Stark shift of fluoronitromethane at 30 kV/cm

Treat fluoronitromethane (SMILES O=[N+]([O-])CF), with the dihedral O–N–C–F near 0°, as a rigid rotor with principal axes a, b and c, ignoring nuclear spin and any torsion or inversion (whose tunnelling can average away a component of a real dipole). Its calculated dipole (B3LYP/def2-SVPD) is 1.68 D along the a axis and 2.45 D along the b axis. With no angular momentum about the field, a state is a function of the field's direction n = (x, y, z) in the frame (a, b, c). In GHz, with its rounded rotational constants, a coupling of 0.5034 per D·kV/cm and L = −i n×∇ on the unit sphere,

H = 11.5 L_x² + 4.3 L_y² + 3.2 L_z² − 25.4x − 37y.

Bound its lowest eigenvalue E, and how well 30 kV/cm orients the dipole. All claims are about this model, not about experiment.

Bounds, including derived ones and any figure marked "at least", are rounded outwards (lower ones down, upper ones up), and the field term's minimum is rounded down. Gaps and percentages come from the printed bounds.

The field term alone gives E ≥ −44.8794. To use the kinetic energy, take Barta's bound E ≥ min Hψ/ψ with ψ = exp(k·n). The linear part of this local energy is (7.5k_x − 25.4)x + (14.7k_y − 37)y, when k_z = 0, and the rest is −11.5(n×k)_x² − 4.3(n×k)_y² − 3.2(n×k)_z². Cancelling the linear part, with k ≈ (3.39, 2.52, 0), proves E ≥ −122.2, worse than before. The better choice k = (1, 1.1, 0) has

Hψ/ψ ≈ −17.9x − 20.83y − 3.872x² + 7.04xy − 3.2y² − 18.215z².

Add 18.22(x² + y² + z² − 1), which is zero, and complete the squares:

14.35(x + 0.2453y − 0.6238)² + 14.16(y − 0.5806)² + 0.005z² − 28.575.

Done in exact fractions, this gives E ≥ −28.58.

From above, k = (1.35, 1.4, 0) has |⟨n⟩| = coth 2|k| − 1/(2|k|) = 0.743750, with |k| = 1.94487, and energy (0.743750/1.94487)(3.75·1.35² + 7.35·1.4² − 25.4·1.35 − 37·1.4). Hence E ≤ −24.79.

For a convergent ladder, keep the spherical harmonics up to J, and within the rest replace the field term by its minimum, about −44.8794. That lowers H and leaves only shell J + 1 coupled; higher shells lie above 3.2(J + 2)(J + 3) − 44.8794. At J = 0 the coupled levels solve E = −25.4²/[3(−37.38 − E)] − 37²/[3(−30.18 − E)], the rest of shell 1 lies at −29.08, and the bound is the least of all these.

J | lower | Ritz (upper) | gap/|E| | time
0 | −48 | 0 | 192% | 6 ms
1 | −35 | −20 | 60% | 4 ms
2 | −25.8 | −24.5 | 5.2% | 5 ms
3 | −25.068 | −25.017 | 0.20% | 7 ms
4 | −25.0470 | −25.0456 | 0.0056% | 8 ms
5 | −25.046541 | −25.046518 | 9.2×10⁻⁵% | 8 ms
6 | −25.046535 | −25.046534 | 4.0×10⁻⁶% | 10 ms

So the exponentials miss E by 14% from below and 1.0% from above, and the ladder passes them at J = 2 and J = 3. Second-order perturbation theory, −(25.4²/7.5 + 37²/14.7)/3 = −59.7, is too low by at least 34. Harmonic libration about the field, with quanta 16.95 and 28.73, gives half their sum less 44.8794, or −22.04, too high by at least 3.0. Taken alone, the dipole along a gives [−13.562, −13.561] and the dipole along b gives [−17.808, −17.807]; their sum is too low by at least 6.3.

E is concave in the field, and its slope against the relative field is −√(25.4² + 37²)⟨cos⟩, for the angle between dipole and field. At 29.7 and 30.3 kV/cm it is at least −24.71382 and −25.37985, against at most −25.04653 midway. So (−24.71382 + 25.04653)/0.01 ≤ √(25.4² + 37²)⟨cos⟩ ≤ (−25.04653 + 25.37985)/0.01, and for fluoronitromethane ⟨cos⟩ lies in [0.7413, 0.7428]. The last Ritz state has ⟨n⟩ = (0.509, 0.551, 0), uncertified, for a dipole along (0.566, 0.824, 0). The next eigenvalue of this H, 7.5 above E without a field, lies in [−6.920520, −6.920513] by the last row's matrices, which is 18.1260 to 18.1261 above it.

Gaps and ratios use the printed bounds unless stated. Intermediate decimals and uncertified values are each rounded from full precision. The comparisons with E use the table's best bounds, which are tighter than the worked exponentials'.